A moment hierarchy for spins 1 on a 28-site fragment of the simple cubic lattice

All 28 sites have spin s = 1. H = Σ J Sᵢ·Sⱼ over 44 bonds:
J = 1 on 1–3, 1–7, 2–4, 2–9, 3–10, 4–12, 5–7, 5–15, 6–9, 6–16, 7–8, 7–10, 7–17, 8–9, 8–11, 8–18, 9–12, 9–19, 10–11, 10–13, 10–20, 11–12, 11–21, 12–14, 12–22, 13–23, 14–24, 15–17, 16–19, 17–18, 17–20, 17–25, 18–19, 18–21, 19–22, 19–26, 20–21, 20–23, 20–27, 21–22, 22–24, 22–28, 25–27, 26–28
It has 2.3×10¹³ states and 16 site symmetries. Enclose its ground-state energy E₀.

Bounds are rounded outwards (lower ones down, upper ones up). Gaps and percentages come from the printed bounds.

Luttinger–Tisza. As a matrix, J + diag(μ) ⪰ 0 for μ = 2 on {1…6,13,14,15,16,23…28}, 5 on {7,9,10,12,17,19,20,22} and 4 on {8,11,18,21}. Then H + ½Σ μSᵢ² is a sum of squares, and E₀ ≥ −½Σ μ s(s+1) = −½(16×2×2 + 8×5×2 + 4×4×2) ≥ −88.000. With s² instead, unentangled states have ⟨H⟩ ≥ −44.000.

Or split H into solvable pieces and their symmetry images, and add up the minima. S(A) sums the spins on the sites A:
  0.5 S₇·S(1,5,8,10,17) ≥ −0.5×1×(5 + 1) = −3 [8 images]
  0.5 S₈·S(7,9,11,18) ≥ −0.5×1×(4 + 1) = −2.5; likewise S₁₁·S(8,10,12,21), S₁₈·S(8,17,19,21) and S₂₁·S(11,18,20,22)
  0.5 S₁·S(3,7) ≥ −0.5×1×(2 + 1) = −1.5 [16 images]
Pairs in several pieces get their full J: 2×0.5 = 1 on 1–3, 1–7, 7–8, 7–10, 8–11 (and pairs equivalent by symmetry). So E₀ ≥ −8×3 − 4×2.5 − 16×1.5 = −58. Luttinger–Tisza's optimum would make 0.5 S₇·S(1,5,8,10,17) ≈ −5.0, below its minimum.

Singlets on 1–7, 2–9, 3–10, 4–12, 5–15, 6–16, 8–18, 11–21, 13–23, 14–24, 17–25, 19–26, 20–27, 22–28 give E₀ ≤ −14×2 = −28.

Matrix-product states of spin 0 keeping 10, 30, 100 and 300 multiplets (29 s) certify E₀ ≤ −53.086, −53.424, −53.453 and −53.453. From below, minimize ⟨H⟩ over moments that obey ⟨O†O⟩ ≥ 0 for O in a growing span of operators, and two commutator conditions that any ground state meets. Quadratics are Sᵢ·Sⱼ, Sᵢ×Sⱼ and the symmetric traceless tensors SᵢᵃSⱼᵇ (also with i = j). Gaps are relative to the best trial energy, −53.453:
  the identity and the 28 spins, which is Luttinger–Tisza with the best μ (35 moments, <0.1 s): E₀ ≥ −88.000, gap 65%
  + quadratics on the 44 bonds (356 moments, 0.3 s): E₀ ≥ −55.113, gap 3.1%
  + quadratics on 126 pairs within distance 2 (1532 moments, 4 s): E₀ ≥ −54.028, gap 1.1%
  + ⟨[H, Sᵢ·Sⱼ×Sₖ]⟩ = 0 on connected sites (1532 moments, 4 s): E₀ ≥ −54.020, gap 1.1%
  + ⟨[O†, [H, O]]⟩ ≥ 0 on bonds (1532 moments, 4 s): no gain at this precision
So −1.9293 ≤ E₀/28 ≤ −1.9090. Entanglement gains at least −44 + 53.453 = 9.453, and the enclosure's width, 0.567, is 6.0% of that.

The quadratics gain 33.972 in reaching −54.028. That bound falls to −56.965 (9% of the gain lost) without Sᵢ·Sⱼ, falls to −67.608 (40% of the gain lost) without Sᵢ×Sⱼ and barely changes without the tensors.

Uncertified mean ⟨Sᵢ·Sⱼ⟩ in the last relaxation (trial state in brackets), for 100 of the 378 pairs:
  distance 1: −1.592 (−1.563) on 8 pairs like 1–3, −1.173 (−1.169) on 16 pairs like 1–7, −1.115 (−1.094) on 8 pairs like 7–8, −1.082 (−1.080) on 8 pairs like 7–10, −1.234 (−1.213) on 4 pairs like 8–11
  distance 2: 0.766 (0.794) on 8 pairs like 1–5, 0.795 (0.806) on 16 pairs like 1–8
  distance 3: −0.704 (−0.689) on 16 pairs like 1–9
  distance 4: 0.640 (0.634) on 8 pairs like 1–2
  distance 5: −0.657 (−0.647) on 8 pairs like 1–4
The pieces' gap of 8.5% arises as the trial state's unrounded correlations give 0.5 S₇·S(1,5,8,10,17) ≈ −2.80 against −3, 0.5 S₈·S(7,9,11,18) ≈ −2.31 against −2.5 and 0.5 S₁·S(3,7) ≈ −1.37 against −1.5.

With ⟨H⟩ at most the trial energy, quadratics and commutators certify that in any ground state ⟨Sᵢ·Sⱼ⟩, averaged over the 8 pairs like 7–10, is in [−1.176, −0.937], out of [−2, 1]. Likewise S(S+1) ≤ 12.8, so the total spin is at most 3. As no loop is frustrated, Lieb–Mattis does better, and gives exactly 0.